A positive trion: a lower bound from the local energy, built term by term

Particles 1, 2 and 3 move with masses 10, 10 and 1 and charges 1, 1 and −1, and their centre of mass is at rest. The distances of 1 and 2 from 3 are a and b, and from each other u. Throughout, ∇² stands for Σ∇ᵢ²/mᵢ and ∇f·∇g for Σ∇ᵢf·∇ᵢg/mᵢ, summed over the moving particles. E is the ground-state energy. In units with ħ = 1, in which the Coulomb energy of unit charges at unit distance is 1,
  H = −∇²/2 + V, with V = −1/a − 1/b + 1/u.
A large variational calculation gives E ≈ −0.501800 (computed), and the continuum starts at −5/11. The task is to prove a lower bound without a basis set.

The configurations are |a − b| ≤ u ≤ a + b. The cosines of the triangle's angles at 1, 2 and 3 are c₁ = (a² + u² − b²)/(2au), c₂ = (b² + u² − a²)/(2bu) and c = (a² + b² − u²)/(2ab). The lowest state is unique and has no nodes, so it is a function of a, b and u that is symmetric in a and b. With Δ = ∇²,
  |∇a|² = 11/10, |∇b|² = 11/10, |∇u|² = 1/5, ∇a·∇b = c, ∇a·∇u = c₁/10, ∇b·∇u = c₂/10, Δa = 11/(5a), Δb = 11/(5b), Δu = 2/(5u).

The local energy of φ = exp(−S) is
  W = Hφ/φ = V + ΔS/2 − |∇S|²/2.
For any state ψ of this form, integration by parts gives ⟨ψ|H − W|ψ⟩ = ∫|∇ψ − ψ∇φ/φ|²/2 ≥ 0, so E ≥ inf W (Barta's inequality). Here S must be finite inside the region. It may have cusps, but no kink across a surface, which would add a delta function to W. W is concave in the coefficients of S, so optimizing them is a convex problem with one constraint for each configuration, and only a few constraints are active. Adding a multiple of f to S changes W at the rate Δf/2 − ∇S·∇f. It can raise the best bound by at most its coefficient times the sum of these rates, weighted by the active constraints' Lagrange multipliers. Limits are for ε → 0⁺. Where W diverges, the constraint is that its leading coefficient is not negative, and the rates are those of that coefficient. The rates use the printed coefficients. Multipliers and optimized values are only computed. The multipliers add up to 1, apart from those where W diverges, and negligible ones are left out. “Proved” means that W ≥ the bound, with its denominators cleared, was verified rigorously for all configurations by Bernstein subdivision. Proved bounds are rounded down, and the gaps and their percentages come from the bounds and E as printed.

Start with S = α(a + b) + βu, for which
  W = (11α − 10)/(10a) + (11α − 10)/(10b) + (β + 5)/(5u) − 11α²/10 − β²/10 − α²c − αβc₁/10 − αβc₂/10.
With β = 0 and α = 0.91, E ≥ −1.74 is proved, which leaves a gap of 1.2 to the computed E.
At the optimum, the active constraints are:
  (1) a = 1/ε + 2, b = 2, u = 1/ε (particle 1 far away, in line on the same side of 3): W → −2.1α² − 0.1β² + 0.55α − 0.5, multiplier 1
  (2) a = 2 + ε, b = ε, u = 2 (particle 2 at 3, in line on the same side of 3): εW → 1.1α − 1, multiplier 3
Constraint (1) lies on a = 1/ε + b, u = 1/ε, where
  W → (11α − 10)/(10b) − 21α²/10 − β²/10.

Each new term comes from a scan of simple ones, with constants sized from the variational wave function. Every candidate in turn is added, with all the coefficients roughly optimized, and one is picked by how much of the gap it closes, with a penalty for a long Δf. The other candidates shown are sampled afterwards, favouring those that gain, but leaving out any that beat it or nearly tie. Pairs of the candidates shown are tried too, though some may be skipped. A pair is kept only if it looks clearly better than those tried that include the term picked and have no tiny coefficient. The search also tries dropping a term that it added earlier, or changing any constant in it. These tries are reported only when they are adopted.

Round 1. About 120 candidates are tried for a term γf, including these:
  f = ab/(a + b), Δf = (11a⁴ + 10a³b + 10ab³ − 10abu² + 11b⁴)/(5ab(a + b)³).
  f = u², Δf = 6/5. It makes ε²W → −2γ²/5 at a = 1/ε + 2, b = 2, u = 1/ε, so γ = 0.
  f = u/(10 + a + b), Δf = 2/(5u(10 + a + b)) − (c₁ + c₂)/(5(10 + a + b)²) − 11u/(5a(10 + a + b)²) − 11u/(5b(10 + a + b)²) + 2u(11 + 10c)/(5(10 + a + b)³).
  f = a²/(5 + a) + b²/(5 + b), Δf = 33/(5(5 + a)) − 33a/(5(5 + a)²) + 11a²/(5(5 + a)³) + 33/(5(5 + b)) − 33b/(5(5 + b)²) + 11b²/(5(5 + b)³).
  f = ln(3 + a²) + ln(3 + b²), Δf = 33/(5(3 + a²)) − 22a²/(5(3 + a²)²) + 33/(5(3 + b²)) − 22b²/(5(3 + b²)²).
Two more from the sample are left out, because their weighted sums of rates are unreliable.
With all the coefficients optimized again:
  f | rates at (1), (2) | weighted sum | best γ | bound
  ab/(a + b) | −1.4, 1.1 | 1.9 | 0.25 | −1.30
  u/(10 + a + b) | 0, −0.015 | −0.045 | no gain (meaning under about 1% of what is left to gain)
  a²/(5 + a) + b²/(5 + b) | −2.5, 0 | −2.5 | −1.3 | −0.89
  ln(3 + a²) + ln(3 + b²) | −0.80, 0 | −0.8 | no gain
Keep a²/(5 + a) + b²/(5 + b), so that S = α(a + b) + βu + γ(a²/(5 + a) + b²/(5 + b)).
With γ = −1.3, β = 0.6 and α = 1.2, E ≥ −0.91 is proved, which leaves a gap of 0.41.
At the optimum, the active constraints are:
  (1) a = 2.54, b = 0.51, u = 2.03 (in line on the same side of 3): multiplier 0.86
  (2) a = 1100.65, b = 0.65, u = 1101.3 (in line on opposite sides of 3): multiplier 0.14

Round 2. About 110 candidates are tried for a term δf, including these:
  f = u²/(10 + a + b), Δf = 6/(5(10 + a + b)) − 11u²/(5a(10 + a + b)²) − 11u²/(5b(10 + a + b)²) − 2u(c₁ + c₂)/(5(10 + a + b)²) + 2u²(11 + 10c)/(5(10 + a + b)³).
  f = ln(10 + a² + b² + u²), Δf = 6(120 + 5a² + 5b² + 14u²)/(5(10 + a² + b² + u²)²).
  f = (b − u)/(5 + a) + (a − u)/(5 + b).
  f = ab/(a + b).
  f = ln(10 + u), Δf = 2/(5u(10 + u)) − 1/(5(10 + u)²).
  f = (a − b)²/(1 + u), Δf = 22(a − b)/(5a(1 + u)) − 22(a − b)/(5b(1 + u)) + 2(11 − 10c)/(5(1 + u)) − 2(a − b)²/(5u(1 + u)²) + 2(a − b)(c₂ − c₁)/(5(1 + u)²) + 2(a − b)²/(5(1 + u)³).
One more from the sample is left out, because its weighted sum of rates is unreliable.
With all the coefficients optimized again:
  f | rates at (1), (2) | weighted sum | best δ | bound
  u²/(10 + a + b) | 0.043, −1.9 | −0.23 | −0.49 | −0.86
  ln(10 + a² + b² + u²) | −0.17, 0.00070 | −0.15 | −1.3 | −0.79
  (b − u)/(5 + a) + (a − u)/(5 + b) | −0.22, 0.25 | −0.15 | −2.2 | −0.65
  ab/(a + b) | 0.27, 0.52 | 0.31 | 0.66 | −0.72
  ln(10 + u) | 0.0017, −0.00018 | 0.0014 | 9.9 | −0.88
  (a − b)²/(1 + u) | −2.4, 1.1 | −1.9 | −0.17 | −0.66
Keep (b − u)/(5 + a) + (a − u)/(5 + b), so that S = α(a + b) + βu + γ(a²/(5 + a) + b²/(5 + b)) + δ((b − u)/(5 + a) + (a − u)/(5 + b)).
With δ = −2.2, γ = −0.92, β = −0.2 and α = 1.35, E ≥ −0.649 is proved, which leaves a gap of 0.15.
At the optimum, the active constraints are:
  (1) a = 2.87, b = 0.67, u = 2.32 (31° apart as seen from 3): multiplier 0.47
  (2) a = 12.8, b = 0.8, u = 13.6 (in line on opposite sides of 3): multiplier 0.32
  (3) a = 1/ε + 1.8, b = 1.8, u = 1/ε (particle 1 far away, in line on the same side of 3): multiplier 0.21
  (4) a = ε + ε², b = ε², u = ε (both at 3, in line on the same side of 3): ε²W → 1.1α + 0.22δ − 1, multiplier 0.12

Round 3. About 110 candidates are tried for a term ηf, including these:
  f = abu/(20 + a + b + u)².
  f = abu/(10 + a + b + u)².
  f = u²/(a + b), Δf = 6/(5(a + b)) − 11u²/(5a(a + b)²) − 11u²/(5b(a + b)²) − 2u(c₁ + c₂)/(5(a + b)²) + 2u²(11 + 10c)/(5(a + b)³).
  f = ab/(a + b + u), Δf = 11a/(5b(a + b + u)) + 11b/(5a(a + b + u)) + 2c/(a + b + u) − a(22 + 10c + c₂)/(5(a + b + u)²) − 2ab/(5u(a + b + u)²) − b(22 + 10c + c₁)/(5(a + b + u)²) + 2ab(12 + 10c + c₁ + c₂)/(5(a + b + u)³).
  f = ln(5 + (a − b)²), Δf = 22(a − b)/(5a(5 + (a − b)²)) − 22(a − b)/(5b(5 + (a − b)²)) + 2(11 − 10c)/(5(5 + (a − b)²)) + 4(10c − 11)(a − b)²/(5(5 + (a − b)²)²).
With all the coefficients optimized again:
  f | rates at (1), (2), (3), (4) | weighted sum | best η | bound
  abu/(20 + a + b + u)² | 0.0032, 0.022, −0.15, 0 | −0.023 | −0.85 | −0.635
  abu/(10 + a + b + u)² | 0.0062, 0.034, −0.15, 0 | −0.018 | −0.87 | −0.639
  u²/(a + b) | 0.75, −1.6, 1.9, −1.1 | 0.11 | no gain
  ab/(a + b + u) | 0.10, 0.14, −0.30, 0.55 | 0.095 | 0.54 | −0.618
  ln(5 + (a − b)²) | −0.54, 0.072, 0, 0 | −0.23 | −0.11 | −0.623
Keep ab/(a + b + u), so that S = α(a + b) + βu + γ(a²/(5 + a) + b²/(5 + b)) + δ((b − u)/(5 + a) + (a − u)/(5 + b)) + ηab/(a + b + u).
With η = 0.5, δ = −1.6, γ = −0.75, β = −0.1 and α = 1.06, E ≥ −0.624 is proved, which leaves a gap of 0.12.
At the optimum, the active constraints are:
  (1) a = 2.7, b = 0.8, u = 2.47 (65° apart as seen from 3): multiplier 0.72
  (2) a = 0.92, b = 0.92, u = 1.7 (135° apart as seen from 3): multiplier 0.16
  (3) a = 1/ε + 2, b = 2, u = 1/ε (particle 1 far away, in line on the same side of 3): multiplier 0.12

Round 4. About 110 candidates are tried for a term ζf, including these:
  f = u²/(20 + a + b + u), Δf = 6/(5(20 + a + b + u)) − 11u²/(5a(20 + a + b + u)²) − 11u²/(5b(20 + a + b + u)²) − 2u(3 + c₁ + c₂)/(5(20 + a + b + u)²) + 2u²(12 + 10c + c₁ + c₂)/(5(20 + a + b + u)³).
  f = au/(2 + a + u)² + bu/(2 + b + u)².
  f = ln(3 + a²) + ln(3 + b²).
  f = 1/(10 + a + b), Δf = −11/(5a(10 + a + b)²) − 11/(5b(10 + a + b)²) + 2(11 + 10c)/(5(10 + a + b)³).
Two more from the sample are left out, because their weighted sums of rates are unreliable.
With all the coefficients optimized again:
  f | rates at (1), (2), (3) | weighted sum | best ζ | bound
  u²/(20 + a + b + u) | 0.0057, −0.014, 0.48 | 0.059 | 0.24 | −0.609
  au/(2 + a + u)² + bu/(2 + b + u)² | −0.024, 0.031, 0 | −0.012 | −1.9 | −0.606
  ln(3 + a²) + ln(3 + b²) | 0.082, 1.2, −0.38 | 0.21 | 0.14 | −0.597
  1/(10 + a + b) | 0.0017, −0.012, 0 | −0.00070 | −22 | −0.609
Keep ln(3 + a²) + ln(3 + b²), so that S = α(a + b) + βu + γ(a²/(5 + a) + b²/(5 + b)) + δ((b − u)/(5 + a) + (a − u)/(5 + b)) + ηab/(a + b + u) + ζ(ln(3 + a²) + ln(3 + b²)).
With ζ = 0.14, η = 0.51, δ = −1.6, γ = −0.7, β = −0.1 and α = 0.976, E ≥ −0.599 is proved, which leaves a gap of 0.097.
At the optimum, the active constraints are:
  (1) a = 3.56, b = 0.95, u = 2.81 (33° apart as seen from 3): multiplier 0.68
  (2) a = 20.95, b = 0.95, u = 21.9 (in line on opposite sides of 3): multiplier 0.2
  (3) a = 0.5, b = 0.5, u = 1 (in line on opposite sides of 3): multiplier 0.08
  (4) a = 1/ε + 2, b = 2, u = 1/ε (particle 1 far away, in line on the same side of 3): multiplier 0.04
  (5) a = ε + ε², b = ε², u = ε (both at 3, in line on the same side of 3): ε²W → 1.1α + 0.22δ + 0.55η − 1, multiplier 0.093

Round 5. About 90 candidates are tried for a term κf, including these:
  f = u²/(a + b).
  f = ln(3 + a + b + u), Δf = 11/(5a(3 + a + b + u)) + 11/(5b(3 + a + b + u)) + 2/(5u(3 + a + b + u)) − (12 + 10c + c₁ + c₂)/(5(3 + a + b + u)²).
  f = ln(5 + (a − b)²).
  f = 1/(3 + a + b + u), Δf = −11/(5a(3 + a + b + u)²) − 11/(5b(3 + a + b + u)²) − 2/(5u(3 + a + b + u)²) + 2(12 + 10c + c₁ + c₂)/(5(3 + a + b + u)³).
  f = 1/(2 + a + b), Δf = −11/(5a(2 + a + b)²) − 11/(5b(2 + a + b)²) + 2(11 + 10c)/(5(2 + a + b)³).
  f = (b − u)³/(5 + a)² + (a − u)³/(5 + b)².
  f = u²/(3 + u), Δf = 6/(5(3 + u)) − 6u/(5(3 + u)²) + 2u²/(5(3 + u)³).
With all the coefficients optimized again:
  f | rates at (1), (2), (3), (4), (5) | weighted sum | best κ | bound
  u²/(a + b) | 0.76, −1.3, −4.2, 1.9, −1.1 | −0.11 | no gain
  ln(3 + a + b + u) | −0.10, 0.020, 0.81, 0, 0.37 | 0.035 | 0.91 | −0.585
  ln(5 + (a − b)²) | −0.34, 0.082, 0.84, 0, 0 | −0.15 | −0.071 | −0.589
  1/(3 + a + b + u) | 0.012, −0.00042, −0.16, 0, −0.12 | −0.016 | −6.1 | −0.575
  1/(2 + a + b) | 0.035, −0.0019, −0.46, 0, −0.28 | −0.039 | −2.2 | −0.569
  (b − u)³/(5 + a)² + (a − u)³/(5 + b)² | −0.154, 1.47, 0.0209, −4.47, 0 | 0.012 | no gain
  u²/(3 + u) | 0.040, −0.13, 0.017, 0.073, 0 | 0.0055 | no gain
Keep 1/(2 + a + b), so that S = α(a + b) + βu + γ(a²/(5 + a) + b²/(5 + b)) + δ((b − u)/(5 + a) + (a − u)/(5 + b)) + ηab/(a + b + u) + ζ(ln(3 + a²) + ln(3 + b²)) + κ/(2 + a + b).
With κ = −2, ζ = 0.29, η = 1.1, δ = −1, γ = −0.3, β = 0.05 and α = 0.432, E ≥ −0.571 is proved, which leaves a gap of 0.069.
At the optimum, the active constraints are:
  (1) a = 2.07, b = 0.69, u = 2.11 (84° apart as seen from 3): multiplier 0.48
  (2) a = 5.1, b = 1.6, u = 3.5 (in line on the same side of 3): multiplier 0.37
  (3) a = 1/ε + 1.7, b = 1.7, u = 1/ε + 3.4 (particle 1 far away, in line on opposite sides of 3): multiplier 0.1
  (4) a = 4.38, b = 0.23, u = 4.61 (in line on opposite sides of 3): multiplier 0.04
  (5) a = 0.6, b = 0.6, u = 1.2 (in line on opposite sides of 3): multiplier 0.01

Round 6. About 60 candidates are tried for a term νf, including these:
  f = au/(a + b + u) + bu/(a + b + u), Δf = (2a³b − a³u + 4a²b² − a²bu + a²u² + 2ab³ − ab²u + au³ − b³u + b²u² + bu³ + 10u⁴)/(5abu(a + b + u)²).
  f = ln(30 + u²), Δf = 6/(5(30 + u²)) − 4u²/(5(30 + u²)²).
  f = au/(20 + a + b + u) + bu/(20 + a + b + u).
  f = (a − b)²/(10 + u)², Δf = 22(a − b)/(5a(10 + u)²) − 22(a − b)/(5b(10 + u)²) + 2(11 − 10c)/(5(10 + u)²) − 4(a − b)²/(5u(10 + u)³) + 4(a − b)(c₂ − c₁)/(5(10 + u)³) + 6(a − b)²/(5(10 + u)⁴).
  f = ab/(5 + a + b)², Δf = 11a/(5b(5 + a + b)²) + 11b/(5a(5 + a + b)²) + 2c/(5 + a + b)² − 4a(11 + 5c)/(5(5 + a + b)³) − 4b(11 + 5c)/(5(5 + a + b)³) + 6ab(11 + 10c)/(5(5 + a + b)⁴).
With all the coefficients optimized again:
  f | rates at (1), (2), (3), (4), (5) | weighted sum | best ν | bound
  au/(a + b + u) + bu/(a + b + u) | 0.00770, −0.201, 0.0938, 1.18, 0.857 | −0.0055 | no gain
  ln(30 + u²) | 0.0014, 0.015, 0, −0.022, 0.0030 | 0.0054 | 5.0 | −0.557
  au/(20 + a + b + u) + bu/(20 + a + b + u) | 0.0374, −0.134, 0.0938, 0.632, 0.181 | 0.0048 | no gain
  (a − b)²/(10 + u)² | 0.00055, −0.018, 0, −0.095, 0.033 | −0.0099 | −1.5 | −0.564
  ab/(5 + a + b)² | 0.0080, −0.021, 0, 0.17, 0.017 | 0.0030 | 1.7 | −0.566
Keep ln(30 + u²), so that S = α(a + b) + βu + γ(a²/(5 + a) + b²/(5 + b)) + δ((b − u)/(5 + a) + (a − u)/(5 + b)) + ηab/(a + b + u) + ζ(ln(3 + a²) + ln(3 + b²)) + κ/(2 + a + b) + ν ln(30 + u²).
With ν = 5, κ = −2.6, ζ = 0.3, η = 1.45, δ = −0.5, γ = −0.18, β = −0.5 and α = 0.201, E ≥ −0.559 is proved, which leaves a gap of 0.057.

In all, S = 0.201(a + b) − 0.5u − 0.18(a²/(5 + a) + b²/(5 + b)) − 0.5((b − u)/(5 + a) + (a − u)/(5 + b)) + 1.45ab/(a + b + u) + 0.3(ln(3 + a²) + ln(3 + b²)) − 2.6/(2 + a + b) + 5 ln(30 + u²)
gives E ≥ −0.559. The gap is 4.6% of the first one, and 120% of the binding energy. Optimized, all the terms give −0.557, and leaving out one that was added earlier would give:
  without a²/(5 + a) + b²/(5 + b): −0.570
  without (b − u)/(5 + a) + (a − u)/(5 + b): −0.564
  without ab/(a + b + u): −0.634
  without ln(3 + a²) + ln(3 + b²): −0.607
  without 1/(2 + a + b): −0.593